A lower bound from overlapping impurity models for tetracene in the Hubbard model

The molecule is C₁₈H₁₂, with the SMILES c1ccc2cc3cc4ccccc4cc3cc2c1. Its 18 carbons, numbered in that order, have one π orbital each, and the 21 bonds are 1–2–…–18, 1–18, 4–17, 6–15 and 8–13. The Hamiltonian is H = −t Σ hᵢⱼ + U Σ nᵢ↑nᵢ↓, where hᵢⱼ = Σσ (c†ᵢσ cⱼσ + h.c.) hops along a bond. Here t = 1 and U = 4, so energies are in units of t.

We bound E₀, the lowest energy of this finite lattice model with 18 π electrons, by writing H as small impurity models plus free electrons.

Bounds are rounded outwards (lower ones down, upper ones up). Gaps and their percentages come from the printed numbers.

The Hückel levels are ±2.467, ±2.194, ±1.777, ±1.467, ±1.295, ±1.194, ±1, ±0.777 and ±0.295, so 18 free electrons close a shell below a gap of 0.590. The best determinant found, which breaks spin symmetry with |n↑ − n↓| up to 0.78, gives −9.682 and a matrix-product state of bond dimension 320 gives E₀ ≤ −11.749. The difference, 2.067, serves as the correlation energy.

Let P be the spin-summed density matrix of free electrons at a temperature τ. For τ = 1, the best of seven tried for single atoms, the chemical potential is 0.00 and the occupations, each rounded from its full value, are 1.84, 1.80, 1.71, 1.63, 1.57, 1.53, 1.46, 1.37, 1.15, 0.85, 0.63, 0.54, 0.47, 0.43, 0.37, 0.29, 0.20 and 0.16. In P, atom i is tied to just one other orbital, its bath fᵢ ∝ Σ Pᵢⱼcⱼ over j ≠ i. Since 4n↑n↓ = 2(n − 1)² + 2(n − 1), we take from H, for each atom, the two-orbital piece 2(nᵢ − 1)² − vΣσ(c†ᵢσfᵢσ + h.c.), with fᵢ normalized. What remains has no interaction, and the lowest energies of all the parts add up to a lower bound, although the fᵢ overlap. A piece's lowest energy is 1 − √(1 + 4v²). Below, fᵢ is row i of 100P, rounded and without its smallest entries, for the first of the equivalent atoms; v is tuned; and the slack is the piece's mean in the symmetry-averaged trial state less its bound.

atoms | fᵢ ∝ | v | energy ≥ | slack
1, 2, 10, 11 | 41c₂ + 41c₁₈ − 5c₄ − 2c₁₆ | 0.61 | −0.5775 | 0.103
3, 9, 12, 18 | 41c₂ + 39c₄ − 5c₁₈ − 2c₆ − 2c₁₆ | 0.6 | −0.5621 | 0.116
4, 8, 13, 17 | 39c₃ + 39c₅ + 36c₁₇ − 5c₁ − 4c₁₅ − 2c₇ | 0.75 | −0.8028 | 0.143
5, 7, 14, 16 | 39c₄ + 39c₆ − 5c₁₆ − 2c₂ − 2c₈ − 2c₁₄ − 2c₁₈ | 0.57 | −0.5165 | 0.144
6, 15 | 39c₅ + 39c₇ + 36c₁₅ − 4c₁₃ − 4c₁₇ − 2c₃ − 2c₉ | 0.77 | −0.8362 | 0.143

The 18 pieces add up to at least −11.508. H's one-body matrix less theirs has eigenvalues e = ±0.6062, ±0.4446, ±0.2324, ±0.0985, ±0.0870, ±0.0407, ±0.0072, ±0.0039 and ±0.0015, and the remainder is Σ e(n − 1) over those orbitals. With 18 electrons Σ e(n − 1) is at least −3.045, so E₀ ≥ −3.045 − 11.508 = −14.553. The 18 pieces' slacks add up to 2.310, which is 82% of the 2.804 between this and the upper bound. The pieces take so much hopping that the gap at the Fermi level shrinks from 0.590 to almost nothing in the remainder.

With P unrounded, τ sets how far the baths reach. A piece can also be a bond with its baths (orthogonalized to it and each other), any one-body terms and tuned shares of U. Each bound is found and verified in about 0.07 s for atoms and 0.6 s for bonds, and gaps are shares of the correlation energy.

τ | neighbours' share of Σ Pᵢⱼ², i ≠ j | E₀ ≥ from 18 atoms | gap | E₀ ≥ from 21 bonds | gap
0.1 | 85% | −16.765 | 243% | −15.013 | 158%
0.2 | 88% | −16.184 | 215% | −14.569 | 136%
0.3 | 91% | −15.688 | 191% | −14.108 | 114%
0.5 | 95% | −15.006 | 158% | −13.423 | 81%
0.7 | 97% | −14.688 | 142% | −13.048 | 63%
1 | 99% | −14.557 | 136% | −12.792 | 50%
2 | 99.9% | −14.643 | 140% | −13.092 | 65%

At τ = 1, the 30 connected triples with their baths (up to six orbitals, 21 s) give E₀ ≥ −12.356, a gap of 29%. Without baths, the bounds and gaps are −24.931 (638%) for atoms, −20.952 (445%) for bonds, −16.286 (219%) for triples and −13.807 (100%) for connected sets of four. At best, −12.356 ≤ E₀ ≤ −11.749. At other U, the best of those temperatures give:

U | best determinant | E₀ ≤ | τ | E₀ ≥ from atoms | gap | τ | E₀ ≥ from bonds | gap
0.5 | −22.680 | −22.754 | 0.2 | −22.987 | 315% | 0.1 | −22.818 | 86%
1 | −20.430 | −20.726 | 0.3 | −21.369 | 217% | 0.1 | −20.959 | 79%
2 | −15.960 | −17.120 | 0.5 | −18.658 | 133% | 0.7 | −17.767 | 56%
8 | −5.137 | −6.615 | 2 | −9.472 | 193% | 2 | −7.540 | 63%